Bound states of a network with five attractive vertices and three leads

The wires are AB, AC, BE, CD, CI, DE, EF, EG, FH, FJ, GJ, HI, HK, JK of length 1. Half-infinite leads start at A, E and J. A continuous ψ has the energy ∫ψ′² + Σαψ(vertex)², with α = −2 at C, D and J; α = −1 at B and G; α = 0 at A; α = 1 at E, F, H, I and K. Count the levels λ = −κ² below the continuum, and bound them.

Bounds on λ and κ are rounded outwards (lower ones down, upper ones up), and for the supersolution κ coth κℓ is rounded down and κ/sinh κℓ up. Percentages and factors come from the printed bounds, and are rounded up.

For given vertex values, named after the vertices, the least energy is approached with ψ linear on the wires and nearly constant on the leads:

2A² + B² + C² + 5E² + 4F² + G² + 4H² + 3I² + J² + 3K² − 2AB − 2AC − 2BE − 2CD − 2CI − 2DE − 2EF − 2EG − 2FH − 2FJ − 2GJ − 2HI − 2HK − 2JK
= 2(A − B/2 − C/2)² + (1/2)(B − C − 2E)² + (G − E − J)² + 3(I − C/3 − H/3)² + 3(K − H/3 − J/3)² − (1/3)(C + 3D + 3E + H)² + 3(D + 2E/3 + H/3)² + (11/3)(E − 3F/11 + H/11 − 3J/11)² + (41/11)(F − 10H/41 − 14J/41)² + (379/123)(H − 68J/379)² − (432/379)J².

With two negative squares, there are exactly two negative levels.

Cutting every wire at its midpoint lowers all levels, and forcing ψ = 0 at a vertex's neighbours raises the lowest. Either way, each attractive vertex is left at the centre of a star, whose κ solves one equation.

vertex | cut star | pinned star
B, G | κ[2 tanh(κ/2)] = 1, κ ≤ 1.044 | unbound: Σ1/ℓ = 2 ≥ 1
C | κ[3 tanh(κ/2)] = 2, κ ≤ 1.223 | unbound: Σ1/ℓ = 3 ≥ 2
D | κ[2 tanh(κ/2)] = 2, κ ≤ 1.544 | unbound: Σ1/ℓ = 2 ≥ 2
J | κ[1 + 3 tanh(κ/2)] = 2, κ ≤ 0.889 | unbound: Σ1/ℓ = 3 ≥ 2

So λ₁ ≥ −2.39. No pinned star binds, though the network does.

For given vertex values, the least energy plus κ²∫ψ² is a quadratic form. Its matrix Q has the diagonal α + κ×(leads) + Σκ coth κℓ and the off-diagonals −κ/sinh κℓ. At κ = 1.01, (κ coth κℓ, κ/sinh κℓ) is (1.318, 0.849) for ℓ = 1. Rounded down and applied to (18, 18, 58, 100, 16, 5, 12, 4, 15, 6, 3), Q gives

A: 3.646×18 − 0.849×(18 + 58) = 1.104
B: 1.636×18 − 0.849×(18 + 16) = 0.582
C: 1.954×58 − 0.849×(18 + 100 + 15) = 0.415
D: 0.636×100 − 0.849×(58 + 16) = 0.774
E: 7.282×16 − 0.849×(18 + 100 + 5 + 12) = 1.897
F: 4.954×5 − 0.849×(16 + 4 + 6) = 2.696
G: 1.636×12 − 0.849×(16 + 6) = 0.954
H: 4.954×4 − 0.849×(5 + 15 + 3) = 0.289
I: 3.636×15 − 0.849×(58 + 4) = 1.902
J: 2.964×6 − 0.849×(5 + 12 + 3) = 0.804
K: 3.636×3 − 0.849×(4 + 6) = 2.418

Such a positive vector with no negative row (a supersolution) makes Q positive semidefinite, so λ₁ ≥ −1.0201. In general Q has one negative pivot for each level below −κ². Take the pivots from A to K.

At κ = 1 they are 3.63, 1.43, 1.71, 0.203, 2.66, 4.67, 1.34, 4.78, 0.263, 0.800, 1.29, and at 0.999 the negative one is J's −0.33, so −1.0000 ≤ λ₁ ≤ −0.9980.
At κ = 0.449 they are 2.58, 0.770, 0.666, −1.27, 6.27, 4.05, 0.978, 3.97, 2.82, 0.361, 0.0010, and at 0.448 the negative ones are D's −1.3 and K's −0.027, so −0.20161 ≤ λ₂ ≤ −0.20070.

Against those upper bounds, κ² of the deepest cut stars overstates the binding energies by at most a factor of 2.4 and a factor of 7.5, and the supersolution, with κ set just above the numerical ground state's, overstates the first by at most 2.3%.